Lowest level of a quantum-well structure with 450 meV barriers

In this cross-section the outer rectangles reach to infinity. The inner columns are 6, 5 and 6 nm wide, and the inner rows, from the top, 5, 5 and 6 nm high.

  1    2    3    4    5
  6    7   [8]   9   10
 11  [12] [13] [14]  15
 16   17  [18] [19] [20]
 21   22   23  [24]  25

Brackets mark the well material, with V = 0 and effective mass m = 0.025. Elsewhere V = 450 meV and m = 0.067. Bound the lowest level E of −∇·c∇ + V in the plane, where c = (38.1/m) meV·nm², and its binding energy below the continuum of the quantum wells. Where is the coarse lower bound's slack?

Bounds, including those on the binding energy, are rounded outwards (lower ones down, upper ones up). Gaps and binding energies come from the printed bounds.

In meV and nm, c = 1524 in the well and 568.7 outside. Motion along any one column or row costs at least that line's one-dimensional lowest level ε.

line | well widths | ε ≥
column 1, 6, 11, 16, 21 | no well | 450
column 2, 7, 12, 17, 22 | 5 nm | 136.2
column 3, 8, 13, 18, 23 | 16 nm | 31.4
column 4, 9, 14, 19, 24 | unbounded | 0
column 5, 10, 15, 20, 25 | 6 nm | 112.2
row 1, 2, 3, 4, 5 | no well | 450
row 6, 7, 8, 9, 10 | 5 nm | 136.2
row 11, 12, 13, 14, 15 | 17 nm | 28.7
row 16, 17, 18, 19, 20 | unbounded | 0
row 21, 22, 23, 24, 25 | 6 nm | 112.2

The outermost lines put the continuum's edge between 112.271 and 112.272. With ε as the potential along the other axis, and the smaller c throughout, the adiabatic bound is E ≥ 33.8 by columns and 33.1 by rows. Hard walls around an 11×11 nm rectangle give E ≤ 1524×2π²/121 ≤ 248.7, too high to show binding.

Hersch's method gives each shared border its own number p, and adds p∫ψ² over that border to the energy on one side and −p∫ψ² on the other, which changes nothing in total. Each rectangle then separates into intervals with these Robin coefficients at their ends (c∂ψ/∂n + pψ = 0), and E is at least the lowest rectangle's level. The table gives each interval's two coefficients and its ground state, with rounded constants and coordinates measured within the rectangle, and adds up the exact levels, each rounded down.

rectangle | x ends: ground state | y ends: ground state | level ≥
1 | (open, −230): exp(0.404x) | (−400, open): exp(−0.703y) | 450 − 93.1 − 281.4 = 75.5
2 | (230, −430): cosh(0.756x + 0.60) | (−160, open): exp(−0.281y) | 450 − 325.2 − 45.1 = 79.7
3 | (430, 440): sin(0.425(5−x) + 0.50) | (−520, open): exp(−0.914y) | 450 + 102.8 − 475.6 = 77.2
4 | (−440, 60): cosh(0.774(6−x) + 0.14) | (−130, open): exp(−0.229y) | 450 − 340.6 − 29.8 = 79.6
5 | (−60, open): exp(−0.106x) | (−460, open): exp(−0.809y) | 450 − 6.4 − 372.2 = 71.4
6 | (open, −120): exp(0.211x) | (−440, 400): cosh(0.774(5−y) + 1.5) | 450 − 25.4 − 340.5 = 84.1
7 | (120, −320): cosh(0.563x + 0.39) | (−330, 160): cosh(0.582(5−y) + 0.53) | 450 − 180.5 − 192.4 = 77.1
8 | (320, 210): cos(0.245x − 0.71) | (−240, 520): sinh(0.114(5−y) + 0.35) | 91.1 − 20.0 = 71.1
9 | (−210, 360): sinh(0.367(6−x) + 0.66) | (−410, 130): cosh(0.722(5−y) + 0.33) | 450 − 76.6 − 296.1 = 77.3
10 | (−360, open): exp(−0.633x) | (−290, 460): sinh(0.509(5−y) + 0.74) | 450 − 228.0 − 147.1 = 74.9
11 | (open, −520): exp(0.914x) | (450, 440): sin(0.428y + 0.50) | 450 − 475.6 + 104.2 = 78.6
12 | (520, −230): sinh(0.120x + 0.37) | (220, 330): cos(0.249y − 0.53) | −22.1 + 94.1 = 72.0
13 | (230, 0): cos(0.155(5−x)) | (−10, 240): cos(0.152y + 0.043) | 36.4 + 35.2 = 71.6
14 | (0, 290): cos(0.150x) | (−60, 410): sin(0.159(5−y) + 0.53) | 34.4 + 38.4 = 72.8
15 | (−290, open): exp(−0.510x) | (−360, 290): cosh(0.633(5−y) + 1.1) | 450 − 147.9 − 228.1 = 74.0
16 | (open, −70): exp(0.123x) | (100, −450): cosh(0.791y + 0.23) | 450 − 8.7 − 356.2 = 85.1
17 | (70, −400): cosh(0.704x + 0.18) | (350, −220): sinh(0.385y + 0.73) | 450 − 281.6 − 84.4 = 84.0
18 | (400, −70): sin(0.151x + 0.52) | (300, 10): cos(0.157y − 0.90) | 34.6 + 37.4 = 72.0
19 | (70, 180): cos(0.156x − 0.29) | (170, 60): cos(0.150y − 0.64) | 37.0 + 34.1 = 71.1
20 | (−180, open): exp(−0.118x) | (330, 360): cos(0.247y − 0.72) | −21.3 + 93.0 = 71.7
21 | (open, −450): exp(0.791x) | (open, −100): exp(0.176y) | 450 − 356.2 − 17.6 = 76.2
22 | (450, −300): sinh(0.527x + 0.80) | (open, −350): exp(0.615y) | 450 − 158.1 − 215.5 = 76.4
23 | (300, −350): cosh(0.616x + 1.3) | (open, −300): exp(0.528y) | 450 − 215.6 − 158.3 = 76.1
24 | (350, 320): cos(0.244x − 0.75) | (open, −170): exp(0.112y) | 90.8 − 19.0 = 71.8
25 | (−320, open): exp(−0.563x) | (open, −330): exp(0.580y) | 450 − 180.1 − 191.6 = 78.3

Hence E ≥ 71.1, set by rectangles 8 and 19. Subdividing tightens this. Each row below uses the optimal p on its grid for the lower bound, and Rayleigh–Ritz with piecewise biquadratic functions for the upper one. Those end in exponential tails.

parts per inner side | per open side | numbers p | lower | upper | gap/binding | time
1 | 1 | 40 | 72.15 | 89.21 | 50% | 5 ms
2 | 2 | 180 | 76.79 | 78.94 | 6.3% | 20 ms
4 | 4 | 760 | 77.77 | 78.29 | 1.5% | 50 ms
8 | 8 | 3120 | 78.10 | 78.24 | 0.41% | 0.2 s
16 | 17 | 13284 | 78.197 | 78.234 | 0.11% | 1.5 s

It binds by 34.037 to 34.075 meV (the table divides by the first), where the adiabatic bound allows 78.5 and the certificate 41.2.

With undivided rectangles, the best p makes all 25 levels equal, and their Lagrange multipliers act as probabilities. On the best trial state the 25 inequalities have a total slack of 78.234 − 72.15 ≈ 6.1. The shares, uncertified, are:

rectangle | multiplier | trial probability | slack
19 | 24.1% | 26.3% | 3.3%
18 | 13.5% | 14.3% | 4.1%
14 | 13.4% | 14.3% | 4.0%
13 | 11.8% | 12.5% | 2.0%
20 | 12.4% | 10.2% | 5.2%
24 | 12.5% | 10.2% | 5.3%
12 | 3.6% | 3.2% | 2.3%
8 | 3.3% | 3.0% | 2.2%
23 | 1.1% | 1.2% | 16.2%
15 | 1.0% | 1.2% | 16.2%
25 | 1.2% | 1.2% | 17.9%
17 | 0.8% | 0.9% | 9.0%
9 | 0.7% | 0.9% | 7.9%
7 | 0.4% | 0.4% | 3.5%
the other eleven together | 0.2% | 0.2% | 0.9%